The lowest energy per electron in the attractive Hubbard model on a branched chain with five sites per cell

Spin-½ electrons move on an infinite one-dimensional lattice with sites A, B, C, D and E in each cell. Each cell's bonds, with the far end's cell offset in brackets, are of three types:
  α: A–D, D–A(1)
  β: A–E
  γ: B–E, C–E
Coordination numbers are 3 for A and E, 1 for B and C, and 2 for D.

  H = −Σ_bonds t T_ij + Σ_sites U d_i,

with T_ij = Σ_σ (c†_iσ c_jσ + h.c.), n_i = n_i↑ + n_i↓ and d_i = n_i↑ n_i↓. Here t = 1 and U = −6. What is the least x = x_c for which H + xN ≥ 0 at every electron number N? Then −x_c is the infimum of the energy per electron.

Bounds are rounded outwards (lower ones down, upper ones up), and Lanczos's values of Δ up. Percentages come from the printed bounds.

A lower bound on x_c. A pair of energy Δ shows that x_c ≥ −Δ/2. At wave number k the one-electron levels solve ε⁵ − (5 + 2 cos k)ε³ + (4 + 4 cos k)ε = 0. Apply 4 c†_A↑ c†_A↓ + c†_B↑ c†_B↓ + c†_C↑ c†_C↓ + 3 c†_D↑ c†_D↓ + 3 c†_E↑ c†_E↓, summed over the cells R with phase exp(ikR) at k = 0, to the empty lattice. Lanczos's recursion from this state has the diagonal elements −6, 0, −858/19763, ≈−0.28817, ≈−1.0403 and squared couplings 179/18, 19763/3222, ≈5.5712, ≈6.9998. Numbers marked ≈ are rounded from exact fractions, which the later steps use. Two vectors give Δ = −3 − √(9 + 179/18) ≤ −7.3525, and further ones −7.4914, −7.5085 and −7.5119.
A larger basis has every configuration, up to translation, that H reaches in a few steps from a pair within one site. With 137 of them, the lowest Δ is about −7.515 at k = 0, −7.502 at π/6, −7.467 at π/3, −7.419 at π/2, −7.371 at 2π/3, −7.338 at 5π/6 and −7.327 at π. At k = 0 the proved bounds are:
steps | configurations | x_c is at least
1 | 15 | 3.6794
2 | 29 | 3.7488
3 | 45 | 3.7565
4 | 63 | 3.7574
6 | 113 | 3.7575
Going on to 263 configurations adds nothing at this precision.
One electron at k = 0 has energy at most −2.3582, so x_c ≥ 2.3582, which is no better.

An upper bound. Spread the terms of one cell of H + xN over equivalent places in a cluster operator h, or in several (I, II, …). The whole is then a positive sum of symmetric copies of these, so if the empty state is lowest in each, it is an exact ground state. The table has the least x for which this was proved, with each type of term's total shared equally and with the shares optimized. In equal sharing, each of several clusters counts once for every symmetric copy that it has per cell. The equivalent sites are B ~ C. Sites are named by position, so B1 is site B of cell 1.
row | sites | bonds | equal weights | optimized | excess over 3.7575 | seconds
(a) | A0 E0; B0 E0; A0 D0 | 1β; 1γ; 1α | 4.855 | 4.218 | 12% | 0.1
(b) | A0 B0 E0; A0 D0 E0 | 1β 1γ; 1α 1β | 4.788 | 4.113 | 9.5% | 0.1
(c) | A0 B0 E0; A0 D0 A1 | 1β 1γ; 2α | 4.335 | 4.029 | 7.2% | 0.1
(d) | A0 B0 D0 E0 | 1α 1β 1γ | 4.108 | 4.108 | 9.3% | <0.1
(e) | A0 B0 C0 D0 E0 | 1α 1β 2γ | 4.104 | 4.104 | 9.2% | <0.1
(f) | D0 A1 B1 C1 D1 E1 | 2α 1β 2γ | 3.912 | 3.912 | 4.1% | 0.1
(g) | A0 B0 C0 D0 E0 A1 E1 | 2α 2β 2γ | 4.052 | 3.892 | 3.6% | 1
(h) | A0 D0 A1 B1 C1 D1 E1 | 3α 1β 2γ | 4.153 | 3.794 | 0.97% | 1
(i) | A0 D0 A1 B1 C1 D1 E1 A2 | 4α 1β 2γ | 4.309 | 3.773 | 0.41% | 4

Row (a), with sites numbered from 1 as listed, has bonds β 12 in I, γ 12 in II and α 12 in III. At x = 4.22, take
  h on I = −T_12 + 0.262 d_1 − 6.153 d_2 + 0.268 n_1 + 3.744 n_2.
  h on II = −2 T_12 − 12 d_1 + 0.153 d_2 + 8.44 n_1 + 0.476 n_2.
  h on III = −2 T_12 − 6.262 d_1 − 6 d_2 + 3.952 n_1 + 4.22 n_2.
With 1, 2, … electrons the lowest levels are all positive: about 0.0009, 0.001, 1.30, 2.13 on I; 0.002, 0.005, 4.55, 5.99 on II; 2.08, 0.004, 4.11, 4.08 on III. So x_c ≤ 4.22. The table's 4.218 has a separate certificate, not shown, with less rounded coefficients.

Row (b) has bonds β 13, γ 23 in I and α 12, β 13 in II. At x = 4.12, take
  h on I = −0.461 T_13 − 2 T_23 + 0.042 d_1 − 12 d_2 − 4.995 d_3 + 0.081 n_1 + 8.24 n_2 + 3.26 n_3.
  h on II = −2 T_12 − 0.539 T_13 − 6.042 d_1 − 6 d_2 − 1.005 d_3 + 4.039 n_1 + 4.12 n_2 + 0.86 n_3.
The levels are all positive: about 0.004, 0.008, 0.61, 0.81, 5.89, 6.21 on I; 0.72, 0.01, 0.88, 0.79, 4.63, 4.99 on II. So x_c ≤ 4.12. The table's 4.113 has a separate certificate.

Row (c) has bonds β 13, γ 23 in I and α 12 23 in II. At x = 4.03, take
  h on I = −T_13 − 2 T_23 − 0.926 d_1 − 12 d_2 − 6 d_3 + 0.837 n_1 + 8.06 n_2 + 4.03 n_3.
  h on II = −2(T_12 + T_23)/2 − 5.074(d_1 + d_3)/2 − 6 d_2 + 3.193(n_1 + n_3)/2 + 4.03 n_2.
The levels are all positive: about 0.50, 0.002, 1.55, 1.80, 6.40, 6.93 on I; 0.95, 0.001, 1.13, 0.43, 3.32, 3.37 on II. So x_c ≤ 4.03. The table's 4.029 has a separate certificate.

Row (f) has bonds α 12 25, β 26, γ 36 46. At x = 3.92, take
  h = −2(T_12 + T_25)/2 − T_26 − 2(T_36 + T_46)/2 − 6 d_2 − 12(d_3 + d_4)/2 − 6(d_1 + d_5)/2 − 6 d_6 + 3.92 n_2 + 7.84(n_3 + n_4)/2 + 3.92(n_1 + n_5)/2 + 3.92 n_6.
The levels are all positive: about 1.11, 0.01, 1.44, 0.79, 2.31, 1.62, 4.19, 3.52, 5.99, 5.93, 8.98, 9.20. So x_c ≤ 3.92. The table's 3.912 has a separate certificate.

Row (i) is best, and equal weights reach only 3.912. Result: 3.7575 ≤ x_c ≤ 3.773. So no larger complex can lie more than 0.0155 per electron below the best of the trial states. The upper bound comes from row (i), by a separate certificate that is not shown.